Raising a lower bound with dressed operators: 4 electrons in 4 orbitals of AlSi⁻ at 3.50 Å

AlSi⁻, with its nuclei 3.50 Å apart along z. We keep 4 electrons in 4 localized ROHF/cc-pVDZ orbitals of the triplet, and freeze the other 24. Filled in the mean field: 1 = πx(Al–Si). Half filled: 2 = py(Si), 3 = σ(Al–Si). Empty: 4 = πx*(Al–Si).

Let a_p and b_p remove an up and a down electron from orbital p, and E_pq = a_p†a_q + b_p†b_q. Then H = Σ h_pq E_pq + ½ Σ (pq|rs) (E_pq E_rs − δ_qr E_ps) is defined by these rounded integrals, with h_pq = h_qp and (pq|rs) = (qp|rs) = (rs|pq). Any others are set to zero. That can drop small repulsion integrals, apart from their mean field, which we add to h. With that and the rounding, this H is only a model of the active space. Energies are in millihartree.
h11 = −602, h22 = −749, h33 = −762, h44 = −646, h14 = 124
(11|11) = 214, (11|22) = 196, (11|33) = 206, (11|44) = 221, (22|22) = 337, (22|33) = 284, (22|44) = 249, (33|33) = 306, (33|44) = 248, (44|44) = 259
(12|12) = 7, (13|13) = 10, (14|14) = 79, (23|23) = 17, (24|24) = 12, (34|34) = 11
(11|14) = 5, (22|14) = −78, (33|14) = −58, (44|14) = −36
(12|24) = −9, (13|34) = −7

E₀ is the lowest energy of this finite-basis H for 4 electrons with total spin 1. ⟨H⟩ is linear in the moments γ_pq = ⟨E_pq⟩ and Γ(pq|rs) = ⟨E_pq E_rs⟩ − δ_qr γ_ps, the spin-free one- and two-electron reduced density matrices (RDMs). As H is real, we can take the state to be real, with γ_pq = γ_qp and Γ(pq|rs) = Γ(rs|pq) = Γ(qp|sr). Minimizing ⟨H⟩ over all values of the moments that meet a chosen set of necessary conditions is a semidefinite program, and gives a lower bound (the variational 2-RDM method, or bootstrap).

Our operators are the excitations E_pq, the triplet excitations M_pq = √6 b_p†a_q, the singlet pairs S_pq = b_q a_p + b_p a_q, the triplet pairs T_pq = √6 a_q a_p, the hole pairs S† and T†, and c_p = √2 a_p and c†. The square roots only clear fractions. Averaging a state over all directions of its spin leaves γ and Γ unchanged, so we always do so, for trial states too. Then γ and Γ determine the averages of our operators' products, through ⟨a_p†a_q⟩ = γ_pq/2, ⟨a_p†b_r†b_s a_q⟩ = [2Γ(pq|rs) + Γ(ps|rq)]/6 and ⟨a_p†a_r†a_s a_q⟩ = [Γ(pq|rs) − Γ(ps|rq)]/6, and the same with a and b exchanged.

The N-representability conditions that we impose are:
- Sum rules, two for the number of electrons and one for the total spin: Σ γ_pp = 4, Σ_r Γ(pq|rr) = 3γ_pq and Σ Γ(pq|qp) = −4.
- The square O†O has ⟨O†O⟩ ≥ 0 for every real combination O of the operators in a chosen basis, so that their moment matrix ⟨A†B⟩ is positive semidefinite. It has a block for each type of operator, and the constant 1 counts as type E. Complete blocks give the P (S, T), Q (S†, T†) and G (E, M) conditions.

For a cubic operator O, the three-body terms cancel in the anticommutator {O†, O} = O†O + OO†, which we take as its square. So ⟨{O†, O}⟩ ≥ 0 is one more condition on the same moments (Erdahl). Cubic operators in the basis get blocks of their own, with entries ⟨{A†, B}⟩. The blocks Ec and Ma hold the products E_pq c_r (spin 1/2) and M_pq a_r (spin 3/2), and if complete they give the T2 condition. Sc and Ta hold S_pq c_r (spin 1/2) and T_pq a_r (spin 3/2), and give T1. Not all are independent, as S_pq c_r + S_qr c_p + S_rp c_q = 0.

This H is small enough to diagonalize, so we do that first. To make a trial state, we take the main kets of the exact lowest state, and optimize and round their amplitudes. This trial state, which we don't normalize, gives an upper bound. In its kets, pq creates the singlet pair a_p†b_q† + a_q†b_p†, pp creates a_p†b_p†, and a lone p creates a_p†.
ψ = 100|11 2 3⟩ − 51|44 2 3⟩ − 31|12 3 4⟩ + 24|34 1 2⟩ − 9|14 2 3⟩
Its energy is U ≈ −1496.695, and its correlation energy, counted from its first ket, is 50. The orbitals hold 1.46, 1.00, 1.00 and 0.54 electrons. By the gap we mean U minus the lower bound, and by a gain or loss a rise or fall of the lower bound. We also use E₀ to judge our progress and decide when to stop.

We start with every linear and quadratic operator in the basis. The bound is then −1499.563.

The solver's cost grows with the size of the moment matrix, so here we add dressed operators: fixed combinations of up to 4 terms, each of which takes only one row. To find candidates, we take the matrix that each cubic block would have if it were complete, as 1 − θ times its value at the minimizer plus θ times its value in ψ. We search it for small submatrices with a negative eigenvalue, and round the lowest eigenvectors of the most promising. There are three ways to use each: imposing only its own square, adding it to the basis as one operator, so that it can mix with the others in its block, and adding each of its terms separately. Each way includes the one before. At each step we try each candidate as one operator, and keep the one that gains most. Afterwards we compare the three ways for the winner and a random sample of the others. Choices are made before rounding, and ties or very near ties are broken arbitrarily. Gains, losses and computed bounds follow from the rounded gaps, so a very small gain or loss shows as zero. Moments, matrix entries, weights and other diagnostics are each rounded from unrounded values, so they can disagree in the last digits, or show as zero when small. Numbers are computed in floating point unless they are called proved. Proved bounds are rounded outwards, and the windows between them come from the printed numbers, as do percentages. By the minimizer we mean the optimal moments, taken near their analytic centre if they aren't unique.

The dual solution is a certificate: it writes ⟨H⟩ as the bound plus nonnegative terms, such as weighted squares. A term's slack is its value in ψ, so the slacks add up to the gap and show where the bound, or ψ, falls short. In a tight certificate, an operator's square can therefore have a large weight only if the operator nearly annihilates ψ. A certificate's split into squares isn't unique, so squares that we quote in different places can come from different splits. If a square averages to −v at the minimizer, forcing it up to zero should raise the bound by about kv²/2, where k is its stiffness. A new operator often gains more than that, since it allows other squares too. One extra solve gives the stiffness of every square: 1/k = gᵀ(∇²Φ)⁻¹g, where g is the gradient of that average with respect to the independent moments, and Φ = −μ Σ log det is the interior-point solver's barrier, summed over the blocks and scalar inequalities, at the central path's point with μ = gap/200. These estimates can be a poor guide, so we leave them out of a step's table if that has an estimate far above the gap.

Step 1. The gap is 2.868. We try 12 candidates, and show 5.
Terms with most slack, taking at most one from each block: the square of M14 − 0.49 M41 + 0.35 M11 + 0.26 M44 + … with weight 4.4 has 1.9.
The minimizer has Γ(34|43) = −0.39 (−0.28 in ψ; coefficient 11 in ⟨H⟩) and Γ(13|31) = −0.76 (−0.58 in ψ; coefficient 10 in ⟨H⟩). For A = E34c1 and B = E31c4,
⟨{A†, A}⟩ = 2γ33 − Γ(11|33) + Γ(11|44) + 2Γ(34|43) = −0.19
⟨{A†, B}⟩ = −γ33 − Γ(13|31) + Γ(14|41) − Γ(34|43) = 0.13, ⟨{B†, B}⟩ = 2γ33 + Γ(11|44) + 2Γ(13|31) − Γ(33|44) = 0.05
So O = A − 0.4B has ⟨{O†, O}⟩ = −0.29, against 0.52 in ψ.
θ | O | ⟨{O†, O}⟩ | in ψ | k | kv²/2 | gain from its square | as one operator | as separate terms
0 | E34c1 − 0.8 E31c4 − 0.4 E31c1 | −0.68 | 0.46 | 16 | 3.7 | 0.938 | 0.938 | 1.911
0 | E34c1 − 0.4 E31c4 | −0.29 | 0.52 | 26 | 1.1 | 0.407 | 0.407 | 0.623
0.7 | E34c1 − 0.9 E31c4 − 0.5 E31c1 + 0.5 E34c4 | −0.79 | 0.056 | 25 | 7.8 | 2.047 | 2.047 | 2.229
0 | S34c1 − 0.9 S13c4 − 0.3 S44c3 | −0.81 | 0.36 | 15 | 4.9 | 1.220 | 1.220 | 1.912
0.7 | S13c4 − S34c1 − 0.3 S11c3 + 0.3 S44c3 | −0.80 | 0.019 | 26 | 8.3 | 2.050 | 2.050 | 2.229
We keep S13c4 − S34c1 − 0.3 S11c3 + 0.3 S44c3. To see why S13c4 and S11c3 go together, note that S13c4|12 3 4⟩ = −0.5 S11c3|11 2 3⟩ and S13c4|34 1 2⟩ = 0.5 S11c3|11 2 3⟩. In ψ, |12 3 4⟩, |34 1 2⟩ and |11 2 3⟩ have amplitudes −31, 24 and 100, so they cancel in S13c4 − 0.28 S11c3. Its square averages to 0.083 in ψ, against 0.51 for S13c4 alone.

Step 2. The gap is 0.818. We try 7 candidates, and show 5.
Terms with most slack: the square of M14 + 0.66 M11 − 0.63 M41 − 0.53 M44 + … with weight 0.45 has 0.28; the square of S24 − 0.47 S12 with weight 8.3 has 0.16.
The minimizer has Γ(44|44) = 0.41 (0.33 in ψ) and γ44 = 0.47 (0.54 in ψ). For A = E42c4, B = E12c4, C = E32c3 and D = E44c2,
⟨{A†, A}⟩ = 2γ44 + Γ(22|44) + 2Γ(24|42) − Γ(44|44) = 0.45
⟨{A†, B}⟩ = 2γ14 + 2Γ(12|24) − Γ(14|44) = 0.73, ⟨{B†, B}⟩ = 2γ11 − Γ(11|44) + 2Γ(12|21) + Γ(22|44) = 2.17
⟨{A†, C}⟩ = −Γ(34|43) = 0.41, ⟨{B†, C}⟩ = −Γ(13|34) = −0.33, ⟨{C†, C}⟩ = 2γ33 + Γ(22|33) + 2Γ(23|32) − Γ(33|33) = 1
⟨{A†, D}⟩ = −γ44 − Γ(44|44) = −0.88, ⟨{B†, D}⟩ = −γ14 − Γ(12|24) − Γ(14|44) = −0.52, ⟨{C†, D}⟩ = −Γ(33|44) = −0.47, ⟨{D†, D}⟩ = 2γ44 + 2Γ(44|44) = 1.77
So O = A − 0.3B − 0.3C + 0.3D has ⟨{O†, O}⟩ = −0.20, against 0.10 in ψ.
θ | O | ⟨{O†, O}⟩ | in ψ | k | kv²/2 | gain from its square | as one operator | as separate terms
0.7 | E34c1 − 0.2 E31c1 + 0.2 E34c4 | −0.26 | 0.010 | 19 | 0.64 | 0.119 | 0.119 | 0.139
0 | E42c4 − 0.3 E12c4 − 0.3 E32c3 + 0.3 E44c2 | −0.20 | 0.10 | 53 | 1.1 | 0.298 | 0.298 | 0.330
0.7 | S34c1 − 0.9 S14c3 | −0.74 | 0.034 | 2.4 | 0.66 | 0.120 | 0.123 | 0.179
0 | S14c3 + 0.7 S13c4 | −0.26 | 0.049 | 16 | 0.54 | 0.127 | 0.146 | 0.179
0 | S24c1 − 0.2 S44c2 | −0.12 | 0.043 | 38 | 0.27 | 0.198 | 0.198 | 0.246
We keep E42c4 − 0.3 E12c4 − 0.3 E32c3 + 0.3 E44c2. Note that E42c4|44 2 3⟩ = −0.5 E44c2|44 2 3⟩. So this ket of ψ is annihilated by E42c4 + 0.5 E44c2. Its square averages to 0.37 in ψ, against 0.80 for E42c4 alone.

Step 3. The gap is 0.520. We try 9 candidates, and show 6.
Slack in each block or other part of the certificate, leaving out any that rounds to zero: E 0.13, M 0.01, S 0.09, S† 0.06, Ec 0.17, Sc 0.06.
Terms with most slack: the square of E42c4 − 0.3 E12c4 − 0.3 E32c3 + 0.3 E44c2 with weight 1.7 has 0.17; the square of E12 − 0.75 E42 − 0.12 E24 + 0.06 E21 with weight 4.5 has 0.08.
The minimizer has Γ(13|31) = −0.90 (−0.58 in ψ; coefficient 10 in ⟨H⟩). For A = E31c4 and B = E31c1,
⟨{A†, A}⟩ = 2γ33 + Γ(11|44) + 2Γ(13|31) − Γ(33|44) = −0.19
⟨{A†, B}⟩ = Γ(11|14) − Γ(13|34) − Γ(14|33) = −0.34, ⟨{B†, B}⟩ = γ33 + Γ(11|11) − Γ(11|33) = 0.92
So O = A + 0.3B has ⟨{O†, O}⟩ = −0.31, against 0.22 in ψ.
θ | O | ⟨{O†, O}⟩ | in ψ | k | kv²/2 | gain from its square | as one operator | as separate terms
0 | E31c4 − 0.3 E34c1 − 0.3 E34c4 | −0.36 | 0.36 | 0.13 | 0.008 | 0.007 | 0.007 | 0.011
0 | E31c4 + 0.3 E31c1 | −0.31 | 0.22 | 0.23 | 0.011 | 0.008 | 0.008 | 0.010
0 | M11a4 + 0.4 M21a2 − 0.1 M33a4 | −0.27 | 0.38 | 0.17 | 0.006 | 0.006 | 0.006 | 0.007
0.7 | S13c4 − 0.6 S14c3 − 0.2 S11c3 + 0.2 S44c3 | −0.54 | 0.043 | 0.13 | 0.019 | 0.012 | 0.012 | 0.012
0.7 | S13c4 − 0.2 S11c3 + 0.2 S44c3 | −0.19 | 0.002 | 0.85 | 0.015 | 0.011 | 0.011 | 0.012
0 | S13c4 + 0.2 S44c3 | −0.31 | 0.16 | 0.29 | 0.014 | 0.009 | 0.012 | 0.012
We keep S13c4 − 0.6 S14c3 − 0.2 S11c3 + 0.2 S44c3.

Step 4. The gap is 0.508. We try 8 candidates, and show 6.
The minimizer has Γ(12|21) = −0.58 (−0.52 in ψ; coefficient 7 in ⟨H⟩) and Γ(11|44) = 0.16 (0.21 in ψ). For A = S12c4, B = S11c2 and C = S44c2,
⟨{A†, A}⟩ = 4 − 2γ11 − 2γ22 − 2γ44 + 2Γ(11|22) + Γ(11|44) + 2Γ(12|21) + Γ(22|44) = 0.489
⟨{A†, B}⟩ = 2γ14 − 2Γ(11|14) + 2Γ(12|24) = 1.29, ⟨{B†, B}⟩ = 8 − 8γ11 − 4γ22 + 4Γ(11|11) + 4Γ(11|22) = 3.37
⟨{A†, C}⟩ = 2γ14 − 2Γ(12|24) − 2Γ(14|22) − 2Γ(14|44) = −1.29, ⟨{B†, C}⟩ = 4Γ(14|14) = −2.76, ⟨{C†, C}⟩ = 8 − 4γ22 − 8γ44 + 4Γ(22|44) + 4Γ(44|44) = 3.37
So O = A − 0.2B + 0.2C has ⟨{O†, O}⟩ = −0.053, against 0.014 in ψ.
θ | O | ⟨{O†, O}⟩ | in ψ | k | kv²/2 | gain from its square | as one operator | as separate terms
0 | E24c1 − 0.8 E21c4 − 0.6 E21c1 + 0.6 E24c4 | −0.18 | 0.019 | 5.6 | 0.091 | 0.099 | 0.099 | 0.222
0.7 | E24c1 − 0.3 E21c1 + 0.3 E24c4 | −0.049 | 0.0001 | 120 | 0.14 | 0.118 | 0.118 | 0.125
0 | S24c1 − 0.9 S12c4 + 0.3 S11c2 − 0.3 S44c2 | −0.20 | 0.047 | 3.1 | 0.062 | 0.062 | 0.062 | 0.222
0 | S24c1 + 0.1 S11c2 − 0.1 S44c2 | −0.046 | 0.031 | 24 | 0.025 | 0.011 | 0.011 | 0.125
0.7 | S24c1 − 0.9 S12c4 + 0.36 S11c2 − 0.36 S44c2 | −0.18 | <0.001 | 11 | 0.18 | 0.166 | 0.166 | 0.222
0 | S12c4 − 0.2 S11c2 + 0.2 S44c2 | −0.053 | 0.014 | 36 | 0.051 | 0.044 | 0.044 | 0.080
We keep S24c1 − 0.9 S12c4 + 0.36 S11c2 − 0.36 S44c2. Note that S12c4|12 3 4⟩ = −S11c2|11 2 3⟩ and S12c4|14 2 3⟩ = −0.5 S11c2|11 2 3⟩. In ψ, |12 3 4⟩, |14 2 3⟩ and |11 2 3⟩ have amplitudes −31, −9 and 100, so they cancel in S12c4 − 0.35 S11c2. Its square averages to 0.078 in ψ, against 0.63 for S12c4 alone.

Step 5. The gap is 0.342. We try 10 candidates, and show 6.
Terms with most slack: the square of M14 + 0.53 M11 + 0.49 M22 + 0.48 M44 + … with weight 0.13 has 0.11; the square of S24 − 0.57 S12 with weight 6.9 has 0.10; the square of S34c1 − 0.96 S13c4 + 0.29 S11c3 − 0.29 S44c3 + … with weight 3.1 has 0.05.
The minimizer has Γ(13|34) = 0.21 (0.53 in ψ; coefficient −14 in ⟨H⟩) and Γ(12|24) = 0.71 (0.59 in ψ; coefficient −18 in ⟨H⟩). For A = S23c1 and B = S24c3,
⟨{A†, A}⟩ = 4 − 2γ11 − 2γ22 − 2γ33 + Γ(11|22) + Γ(11|33) + 2Γ(22|33) + 2Γ(23|32) = 0
⟨{A†, B}⟩ = γ14 − Γ(12|24) + Γ(13|34) − Γ(14|22) = −0.49, ⟨{B†, B}⟩ = 4 − 2γ22 − 2γ33 − 2γ44 + Γ(22|33) + 2Γ(22|44) + 2Γ(24|42) + Γ(33|44) = 1.22
So O = A + 0.4B has ⟨{O†, O}⟩ = −0.20, against 0.12 in ψ.
θ | O | ⟨{O†, O}⟩ | in ψ | gain from its square | as one operator | as separate terms
0 | E32c1 − 0.5 E34c2 | −0.31 | 0.18 | 0.072 | 0.072 | 0.095
0.7 | E32c4 + 0.7 E32c1 − 0.2 E31c2 | −0.27 | 0.019 | 0.120 | 0.120 | 0.168
0 | M11a2 − 0.6 M42a4 − 0.3 M12a4 | −0.42 | 0.36 | 0.061 | 0.061 | 0.066
0 | S23c1 + 0.9 S23c4 − 0.5 S13c2 − 0.5 S34c2 | −1.0 | 0.86 | 0.063 | 0.063 | 0.180
0 | S23c1 − 0.5 S34c2 | −0.32 | 0.18 | 0.075 | 0.075 | 0.147
0 | S23c1 + 0.4 S24c3 | −0.20 | 0.12 | 0.074 | 0.074 | 0.146
We keep E32c4 + 0.7 E32c1 − 0.2 E31c2.

Step 6. The gap is 0.222. We try 7 candidates, and show 4.
Terms with most slack: the square of S24 − 0.58 S12 with weight 6.5 has 0.10; the square of S34c1 − 0.96 S13c4 + 0.29 S11c3 − 0.29 S44c3 + … with weight 3.1 has 0.05; the square of E32 + 0.43 E23 with weight 12 has 0.044.
The minimizer has Γ(13|34) = 0.56 (0.53 in ψ; coefficient −14 in ⟨H⟩) and Γ(33|44) = 0.562 (0.536 in ψ). For A = E31c4, B = E34c4 and C = E31c1,
⟨{A†, A}⟩ = 2γ33 + Γ(11|44) + 2Γ(13|31) − Γ(33|44) = 0.560
⟨{A†, B}⟩ = Γ(13|34) + Γ(14|44) = 0.640, ⟨{B†, B}⟩ = γ33 − Γ(33|44) + Γ(44|44) = 0.76
⟨{A†, C}⟩ = Γ(11|14) − Γ(13|34) − Γ(14|33) = −0.641, ⟨{B†, C}⟩ = Γ(14|14) = −0.62, ⟨{C†, C}⟩ = γ33 + Γ(11|11) − Γ(11|33) = 0.76
So O = A − 0.5B + 0.4C has ⟨{O†, O}⟩ = −0.033, against 0.0027 in ψ.
θ | O | ⟨{O†, O}⟩ | in ψ | k | kv²/2 | gain from its square | as one operator | as separate terms
0 | E31c4 − 0.5 E34c4 + 0.4 E31c1 | −0.033 | 0.0027 | 160 | 0.087 | 0.040 | 0.040 | 0.056
0 | S13c4 − 0.4 S34c1 − 0.3 S11c3 + 0.3 S44c3 | −0.048 | 0.015 | 44 | 0.051 | 0.024 | 0.056 | 0.056
0.7 | S13c4 − 0.4 S14c3 − 0.25 S11c3 + 0.25 S44c3 | −0.045 | 0.0003 | 110 | 0.11 | 0.051 | 0.056 | 0.056
0.7 | S13c4 + 0.22 S44c3 − 0.2 S11c3 | −0.029 | 0.0002 | 300 | 0.13 | 0.053 | 0.056 | 0.056
We keep S13c4 − 0.4 S34c1 − 0.3 S11c3 + 0.3 S44c3.

Step 7. The gap is 0.166. We try 10 candidates, and show 6.
Terms with most slack: the square of S24 − 0.51 S12 with weight 3.6 has 0.054; the square of E32c4 + 0.7 E32c1 − 0.2 E31c2 with weight 1.7 has 0.032.
The minimizer has Γ(24|42) = −0.279 (−0.24 in ψ; coefficient 12 in ⟨H⟩), Γ(11|44) = 0.194 (0.211 in ψ), Γ(12|21) = −0.502 (−0.521 in ψ; coefficient 7 in ⟨H⟩), γ11 = 1.467, γ22 = 1, γ44 = 0.533, Γ(11|22) = 1.467, Γ(14|41) = −0.153 and Γ(22|44) = 0.533. For O = S14c2 + 0.4 S12c4,
⟨{O†, O}⟩ = [4 − 2γ11 − 2γ22 − 2γ44 + Γ(11|22) + 2Γ(11|44) + 2Γ(14|41) + Γ(22|44)] + 0.16[4 − 2γ11 − 2γ22 − 2γ44 + 2Γ(11|22) + Γ(11|44) + 2Γ(12|21) + Γ(22|44)] + 0.8[γ11 + γ22 + γ44 + Γ(24|42) − 2 − Γ(11|22) − Γ(11|44) − Γ(12|21) − Γ(14|41)] = 0.082 + 0.105 − 0.228 = −0.041, against 0.0014 in ψ.
θ | O | ⟨{O†, O}⟩ | in ψ | k | kv²/2 | gain from its square | as one operator | as separate terms
0 | E24c1 − 0.3 E21c1 + 0.3 E24c4 | −0.062 | 0.0001 | 79 | 0.15 | 0.070 | 0.070 | 0.074
0 | E24c1 + 0.5 E24c4 | −0.041 | 0.027 | 46 | 0.039 | 0.031 | 0.031 | 0.037
0 | S24c1 − 0.8 S14c2 − 0.1 S44c2 | −0.16 | 0.018 | 8.0 | 0.10 | 0.055 | 0.061 | 0.082
0 | S14c2 − 0.8 S24c1 | −0.13 | 0.017 | 11 | 0.093 | 0.055 | 0.062 | 0.081
0.7 | S24c1 − 0.7 S14c2 + 0.1 S11c2 − 0.1 S44c2 | −0.15 | <0.001 | 14 | 0.16 | 0.071 | 0.072 | 0.082
0 | S14c2 + 0.4 S12c4 | −0.041 | 0.0014 | 150 | 0.13 | 0.064 | 0.066 | 0.081
We keep S24c1 − 0.7 S14c2 + 0.1 S11c2 − 0.1 S44c2.

With 7 dressed operators, the bound is −1496.789 and the gap is 0.094. We stop here, because the gap meets our target of 0.139. We did try 4 more candidates, which would have gained up to 0.039, but we leave them out. The operators' squares alone would leave a gap of 0.244, and their separate terms (17 operators) would leave 0.007.
For comparison, a greedy search with up to 7 plain operators picks these, with the gap after each: E31c4, E34c1 and E34c4 → 0.956; E31c1 → 0.639; S24c1 and S44c2 → 0.389; S11c2 → 0.319.

Completing every cubic block would leave a gap of 0.005.

The sum-of-squares certificate for the conditions that we chose, rounded to rational numbers and verified in exact arithmetic, proves E₀ ≥ −1496.790. These are some of its main squares:
weight | operator | slack
26 | S14† + 0.9 S11† + 0.34 S44† − 0.09 S33† + … | <0.0001
20 | E33 + 0.82 E11 + 0.77 E14 − 2.45 + … | 0.006
14 | S44 + 0.51 S11 + 0.21 S22 + 0.11 S33 | 0.001
4.6 | E11 + E44 − 2 + … | <0.0001
4.2 | S33† + 0.96 S11† + 0.49 S44† + 0.36 S22† | 0.0002
5.1 | S34c1 − 0.61 S14c3 + 0.28 S13c4 + … | 0.001
Note that S11†|44 2 3⟩ = S44†|11 2 3⟩. These kets have amplitudes −51 and 100 in ψ, so they cancel in S11† + 0.51 S44†. Its square averages to 0 in ψ, against 0.65 for S11† alone.

With the trial state, we have proved −1496.790 ≤ E₀ ≤ −1496.695, a window of 0.095, or 0.19% of ψ's correlation energy. Our earlier diagonalization gave E₀ ≈ −1496.698, so the lower bound is off by 0.092 and the upper by 0.003.